Building a superpotential for the Cornell potential for bottomonium, one function at a time

In the continuum in three dimensions, H = −0.2∇² + V(r), in GeV and GeV⁻¹, for two quarks of mass 5, with V(r) = −0.6/r + 0.2r. Bound the lowest level E with ℓ = 0 and with ℓ = 1 by factorizing H. Errors are relative to the kinetic energy.

Bounds are rounded outwards (lower ones down, upper ones up). Errors come from the printed numbers, unless stated otherwise.

For ℓ = 0 and any φ(r), let A = d/dr − 1/r + φ. On reduced radial functions H = 0.2A†A + L, where L = V + 0.2(φ′ + 2φ/r − φ²), so E ≥ inf L (Barta), as A†A ≥ 0. If the solution of Au = 0 has a finite norm and energy, it gives the upper bound ⟨L⟩. Maximizing inf L is a convex problem. Of 32 candidate terms, each step adds the one that does best and can be rounded and proved in interval arithmetic, with near ties going to the shorter formula. A few of the others, picked by rank, are compared with it, using unrounded and uncertified optima. The tables give each step's bounds, L at a few radii, and the time to round and prove the lower bound. Errors are measured from the middle of the node count's interval.

1. Alone, a constant leaves an error of 9.4%. Using 1/(2 + r) instead would make it 3.4 times as large, and using e^(−0.5r) instead would make it 4.0 times as large. With φ = 1.7, L = 0.08/r − 0.578 + 0.2r ≥ −0.326, tightest at r ≈ 0.63. Here u = r exp(−1.7r).
2. Adding √(2 + r) removes 97% of the error. That gain would be 93% as large with r/√(4 + r²), 75% with r e^(−0.25r²) and under 1% with 1/r. With φ = 0.26 + 0.8769√(2 + r), L = −0.496/r − 0.321101444 + 0.046209278r + 0.35076√(2 + r)/r − 0.0911976√(2 + r) + 0.08769/√(2 + r) ≥ −0.2708, tightest at r ≈ 0.91. Here u = r exp(−0.26r − 0.5846(2 + r)^(3/2)).
3. Adding e^(−r) removes 99% of the error. That gain would be 98% as large with 1/(2 + r), 89% with r/(1 + r²) and 46% with 1/r. With φ = 0.1246 + 0.94839√(2 + r) + 0.034174e^(−r), L = −0.55016/r − 0.36288246884 + 0.02011128158r + 0.379356√(2 + r)/r − 0.0472677576√(2 + r) + 0.094839/√(2 + r) − 0.012964111944√(2 + r)e^(−r) + 0.0136696e^(−r)/r − 0.00853803216e^(−r) − 0.0002335724552e^(−2r) ≥ −0.269391, tightest at r ≈ 0.37 and 1.2.

A validated node count gives −0.269376425 < E < −0.269376424, with a kinetic energy near 0.603.
step | lower | error | upper | error | L(0.1) | L(0.39) | L(0.76) | L(1.3) | L(2) | time
1 | −0.326 | 9.4% | −0.2655 | 0.64% | 0.242 | −0.295 | −0.321 | −0.256 | −0.138 | 4 ms
2 | −0.2708 | 0.24% | −0.2693734 | 0.00050% | −0.2651 | −0.2687 | −0.2706 | −0.2698 | −0.2645 | 30 ms
3 | −0.269391 | 0.0024% | −0.2693764179 | 1.1×10⁻⁶% | −0.269361 | −0.269390 | −0.269384 | −0.269390 | −0.269244 | 80 ms

Refitting without one term multiplies the final unrounded error by 500 (a constant), 1100 (√(2 + r)) and 93 (e^(−r)).

For ℓ = 1, L = V + 0.2(φ′ + 4φ/r − φ²).

1. Alone, √(1 + r) leaves an error of 2.9%. Using a constant instead would make it 5.8 times as large, and using 1/(5 + r) instead would make it 9.6 times as large. With φ = 0.83√(1 + r), L = −0.6/r − 0.13778 + 0.06222r + 0.664√(1 + r)/r + 0.083/√(1 + r) ≥ 0.307, tightest at r ≈ 1.7. Here u = r² exp(−83(1 + r)^(3/2)/150).
2. Adding r/(1 + r²) removes 83% of the error. That gain would be 98% as large with r e^(−r). With φ = 0.89√(1 + r) − 0.23r/(1 + r²), L = −0.6/r − 0.15842 + 0.04158r + 0.712√(1 + r)/r + 0.089/√(1 + r) + 0.08188r√(1 + r)/(1 + r²) − 0.23/(1 + r²) + 0.08142r²/(1 + r²)² ≥ 0.3162, tightest at r ≈ 1.0 and 2.2. Here u = r² (1 + r²)^(0.115) exp(−89(1 + r)^(3/2)/150).
3. Adding a constant removes 67% of the error. That gain would be 98% as large with r/√(25 + r²). With φ = 0.97√(1 + r) − 0.05r/(1 + r²) − 0.2145, L = −0.7716/r − 0.19738205 + 0.01182r + 0.776√(1 + r)/r + 0.083226√(1 + r) + 0.097/√(1 + r) + 0.0194r√(1 + r)/(1 + r²) − 0.05/(1 + r²) − 0.00429r/(1 + r²) + 0.0195r²/(1 + r²)² ≥ 0.31748, tightest at r ≈ 0.66 and 1.9.

A validated node count gives 0.31812153 < E < 0.31812154, with a kinetic energy near 0.378.
step | lower | error | upper | error | L(0.4) | L(1.1) | L(1.7) | L(2.4) | L(4) | time
1 | 0.307 | 2.9% | 0.31836 | 0.063% | 0.421 | 0.317 | 0.307 | 0.317 | 0.369 | 9 ms
2 | 0.3162 | 0.51% | 0.318146 | 0.0065% | 0.3844 | 0.3164 | 0.3169 | 0.3165 | 0.3298 | 30 ms
3 | 0.31748 | 0.17% | 0.3181248 | 0.00086% | 0.31989 | 0.31807 | 0.31760 | 0.31799 | 0.32761 | 50 ms

At step 3 the dual optimum (uncertified), the lowest-energy distribution that these terms can't rule out, puts probabilities 0.20 and 0.80 at r ≈ 0.71 and 2.0. Its ⟨r⟩ ≈ 1.74 and ⟨V⟩ ≈ −0.0606 compare with the true 1.74 and −0.0601.

These factorizations alone put the excitation energy between 0.58685 and 0.58752.